Squares of differential operators for a position-dependent mass

(a) On the line, with p = −i d/dx, let H = px²p + p² + x². Enclose E₀, the infimum of ⟨H⟩.
(b) As in (a), with H = px²p + p² + 6x².

(a) H is real, so take ψ real. Products are reduced by parts: ∫fψψ′ = −½∫f′ψ².

The squares
  ‖xψ′‖² = ⟨px²p⟩
  ‖ψ′ + xψ‖² = ⟨p² + x² − 1⟩
add up to ⟨H − 1⟩, so E₀ ≥ 1.

Mixing xψ′ into the squares does better:
  ‖xψ′ + (1/2)ψ‖² = ⟨px²p − 1/4⟩
  ‖ψ′ + xψ‖² = ⟨p² + x² − 1⟩
These add up to ⟨H − 5/4⟩, so E₀ ≥ 5/4 = 1.25.

The state e^(−x²/2) has ⟨px²p⟩ = 3/4, ⟨p²⟩ = 1/2 and ⟨x²⟩ = 1/2, so E₀ ≤ 3/4 + 1/2 + 1/2 = 7/4 = 1.75.

So 1.25 ≤ E₀ ≤ 1.75, a gap of 43% of the height above the least value of H's Weyl symbol (1.15). Numerically (uncertified) E₀ ≈ 1.654. On the same scale the lower bounds 1.00 and 1.25 miss it by 57% and 35%, and the upper by 8.3%.

(b) The squares
  ‖xψ′‖² = ⟨px²p⟩
  ‖ψ′ + (12/5)xψ‖² = ⟨p² + (144/25)x² − 12/5⟩
  (6/25)‖xψ‖² = ⟨(6/25)x²⟩
add up to ⟨H − 12/5⟩, so E₀ ≥ 12/5 = 2.4.

Mixing xψ′ into the squares does better:
  ‖xψ′ + (1/2)ψ‖² = ⟨px²p − 1/4⟩
  ‖ψ′ + (12/5)xψ‖² = ⟨p² + (144/25)x² − 12/5⟩
  (6/25)‖xψ‖² = ⟨(6/25)x²⟩
These add up to ⟨H − 53/20⟩, so E₀ ≥ 53/20 = 2.65.

The state e^(−5x²/4) has ⟨px²p⟩ = 3/4, ⟨p²⟩ = 5/4 and ⟨x²⟩ = 1/5, so E₀ ≤ 3/4 + 5/4 + 6/5 = 16/5 = 3.2.

So 2.65 ≤ E₀ ≤ 3.20, a gap of 21% of the height above the least value of H's Weyl symbol (2.65). Numerically (uncertified) E₀ ≈ 3.146. On the same scale the lower bounds 2.40 and 2.65 miss it by 28% and 19%, and the upper by 2.0%.